Rotational levels of ²³Na⁷⁵As up to J = 80

For the ³Σ⁻ state of ²³Na⁷⁵As, with electron spin ignored, let ρ = r/(2.746 Å) > 0 be the scaled bond length and z = 1 − 1/ρ. At rotational quantum number J, in cm⁻¹,

H_J = 0.1271(−d²/dρ² + J(J + 1)/ρ²) + V, V = 104000z² − 101000z³ − 87000z⁴ − 113000z⁵ + 2700000z⁶.

The constant B = 0.1271 belongs to the reduced mass 17.592 u. V was fitted to CCSD(T)/def2-TZVPP energies from 2.42 to 3.24 Å (rms error 0.9 cm⁻¹ about its unrounded minimum) and made to keep a single well outside that range; the rounded numbers define H_J.

Bound the lowest eigenvalue E(J) for J ≤ 80, and the rotational constant B₀ = 0.1271⟨1/ρ²⟩ of the J = 0 state. All claims are about this model, not about experiment.

Bounds, including the coefficients of linear ones, the range of B₀'s percentage change and any figure marked "at least", are rounded outwards (lower ones down, upper ones up). Gaps and percentages come from the printed numbers.

By Sturm's theorem V ≥ 82090z² for all z < 1. The right side is Kratzer's potential, 82090/ρ² − 164180/ρ + 82090. Its 1/ρ² term joins the centrifugal one, leaving a Coulomb problem at any J. With g = 82090/0.1271 = 645869.394 and n = ½ + √(g + (J + ½)²),

E(J) ≥ 82090·(1 − g/n²).

At J = 0, n = 804.160155 and E ≥ 102.0; at J = 80, n = 808.181648 and E ≥ 915.9. The curve 82000z², also under V and with its own g = 645161.290, gives a lower bound β on the next level when n is raised by 1.

Trial functions ρ^p exp(−bρ) have rational moments. For J = 0 take p = 901.7 and b = 900, so that (1803.4 − k)⟨zᵏ⁺¹⟩ = (3.4 − 2k)⟨zᵏ⟩ + k⟨zᵏ⁻¹⟩ and ⟨z⟩ = 0.00189, ⟨z²⟩ = 0.000556280, ⟨z³⟩ = 1.908×10⁻⁶, ⟨z⁴⟩ = 9.24×10⁻⁷, ⟨z⁵⟩ = 1.88×10⁻⁹ and ⟨z⁶⟩ = 2.56×10⁻⁹. The kinetic energy is 0.1271·900²/1802.4 = 57.1188 and ⟨V⟩ = 57.8531 − 0.1927 − 0.0804 − 0.0002 + 0.0069. The sum ε, rounded up below, is an upper bound, and with the variance σ² Temple's lower bound is ε − σ²/(β − ε).

J | Kratzer's bound | p | b | ε | σ² | β | Temple's bound
0 | 102.0 | 901.7 | 900 | 114.706 | 10.8 | 305.4 | 114.648
20 | 155.3 | 902.2 | 900 | 167.885 | 10.6 | 358.4 | 167.829
40 | 309.6 | 901.54 | 898 | 322.048 | 10.6 | 512.1 | 321.992
60 | 563.7 | 899.8 | 894 | 576.284 | 10.6 | 765.4 | 576.227
80 | 915.9 | 895.9 | 887 | 929.084 | 10.8 | 1116.3 | 929.025

At J = 80 the gap between the bounds, relative to the rotational energy 814.4, is 1.6% with Kratzer's curve (200 ms) and 0.0072% with Temple's (60 ms, given β). Mixing in the powers ρ^(p−2) to ρ^(p+2) gives [929.067214, 929.067234], or 2.5×10⁻⁶% (3 ms, given β, p and b), and with ρ^(p−4) to ρ^(p+4) the gap is 1.2×10⁻⁷% (7 ms). Those nine functions give 114.690030 ≤ E(0) ≤ 114.690031, 167.869643 ≤ E(20) ≤ 167.869644, 322.032521 ≤ E(40) ≤ 322.032522, 576.267770 ≤ E(60) ≤ 576.267771 and 929.067230 ≤ E(80) ≤ 929.067231.

H_J is linear in λ = J(J + 1), so E is a minimum of linear functions and concave in λ. It lies above the chord from λ = 0 to 6480, and below the line given by the J = 0 trial function, whose ⟨1/ρ²⟩ is 1800²/(1803.4·1802.4). For all 81 values of J at once,

114.69 + 0.125675λ ≤ E(J) ≤ 114.706 + 0.126692λ.

At J = 40 (λ = 1640) this reads 320.797 ≤ E ≤ 322.48088. The chord loses 1.2 there, against 12 for Kratzer's curve.

B₀ is the slope at λ = 0, so it lies between the slopes of the chords on either side. The operator is just as well defined for the unphysical λ = ±¼. Thirteen functions give E ≥ 114.6583594484 at λ = −¼, E ≤ 114.6900303238 at 0 and E ≥ 114.7217011795 at ¼, so 0.126683422 ≤ B₀ ≤ 0.126683502. Zero-point motion thus changes the rotational constant of ²³Na⁷⁵As by −0.3278% to −0.3276%. Dunham's first-order estimate, with ω = 2√(0.1271·104000) and a₁ = −101000/104000 − 2, is B + 3B²(1 + a₁)/ω = 0.12668456, too high by at least 1.0×10⁻⁶.

Concavity also makes the rigid rotor E(0) + B₀λ an upper bound. Its certified excess, beside the usual centrifugal estimate (0.1271²/104000)λ², is:

J | excess | estimate
20 | [0.027423, 0.027459] | 0.0274004
40 | [0.41832, 0.41846] | 0.417778
60 | [2.08358, 2.08388] | 2.08075
80 | [6.53137, 6.53190] | 6.52241

At J = 80 the estimate is too low by at least 0.0089.

Gaps and ratios use the printed bounds unless stated. Intermediate decimals and uncertified values are each rounded from full precision.